Is there a gap in a qutrit chain with the moves 01 ↔ 10, 02 ↔ 11 and 12 ↔ 21?

Each site of an infinite chain has the states |0⟩, |1⟩, |2⟩, and H = Σhᵢ, where hᵢ acts on 2 consecutive sites as P₁ + 2P₂ + 3P₃ + P₄, with orthogonal projectors on
P₁: |01⟩ − |10⟩
P₂: |02⟩ − |11⟩
P₃: |12⟩ − |21⟩
P₄: the span of |20⟩, |22⟩
Bound Δ, the infimum of the positive spectrum over all finite defects and domain walls between zero-energy states.

Lower bounds on the levels εₘ are rounded down.

The moves conserve the count N(1) + 2N(2). Up to period 3, the repeating pattern on which no term acts is 0.

On 3 sites, h₁+h₂ splits the strings on which it acts into connected classes:
001 010 100: [[1,−1,0], [−1,2,−1], [0,−1,1]]/2, eigenvalues 0, 1/2, 3/2
002 011 020 101 110: [[2,−2,0,0,0], [−2,3,0,−1,0], [0,0,4,0,−2], [0,−1,0,2,−1], [0,0,−2,−1,3]]/2, characteristic polynomial (2x − 1)(2x⁴ − 13x³ + 27x² − 18x + 1), eigenvalues 0.0610, 1/2, 1.21, 2.39, …
012 021 102 111: [[4,−3,−1,0], [−3,5,0,−2], [−1,0,3,−2], [0,−2,−2,4]]/2, characteristic polynomial x(4x³ − 32x² + 77x − 56), eigenvalues 0, 1.39, 2.37, 4.24
022 112 121 202 211: [[4,−2,0,0,0], [−2,5,−3,0,0], [0,−3,6,0,−3], [0,0,0,4,−2], [0,0,−3,−2,5]]/2, characteristic polynomial (2x² − 9x + 8)(2x³ − 15x² + 26x − 6), eigenvalues 0.272, (9 − √17)/4, 2.19, (9 + √17)/4, …
120 201 210: [[5,0,−3], [0,3,−1], [−3,−1,4]]/2, characteristic polynomial 4x³ − 24x² + 37x − 14, eigenvalues 0.568, 1.62, 3.82
122 212 221: [[5,−3,0], [−3,6,−3], [0,−3,5]]/2, characteristic polynomial (2x − 5)(2x² − 11x + 6), eigenvalues (11 − √73)/4, 5/2, (11 + √73)/4
200: 1
220 (and 1 more with this spectrum): 2

Lower bounds. Let εₘ be the least nonzero level of m consecutive terms with open ends. Terms more than 1 apart commute, so their products are ≥ 0, and ‖h‖ ≤ 3. Squaring the block and adding its translates, as Knabe did, then gives Δ ≥ (mεₘ − 3)/(m − 1), which no length below makes positive. A semidefinite program also looks for a γ for which H² − γH splits into positive m-term pieces and positive distant products, so Δ ≥ γ.
m | largest matrix | εₘ ≥ | in the class of | unknowns in the program | γ | seconds
2 | 5 | 0.0609 | 002 | 5 | fails (≈ −0.89) | 0.02
3 | 12 | 0.0411 | 0012 | 54 | fails (≈ −0.0084) | 0.04
4 | 30 | 0.0540 | 00012 | 376 | none | 0.09
5 | 76 | 0.0598 | 000012 | – | not run | 0.03
6 | 196 | 0.0586 | 0000002 | – | not run | 0.1

Upper bounds. H maps a finite defect in such patterns only to other shapes and positions of it, and any positive level among these is at least Δ (z is the Bloch phase per step, tried at ±1). A search of hundreds of defects for low levels gave this example:
- …000 1 000… only hops, in steps of 1. On it 2H = 2 − z − z⁻¹. Its rank is 0 at z = 1 but 1 at z = −1. So a band rises continuously from zero, as about 0.50 times the squared change in wave number.

Hence Δ = 0, and no block of any length could give a positive bound.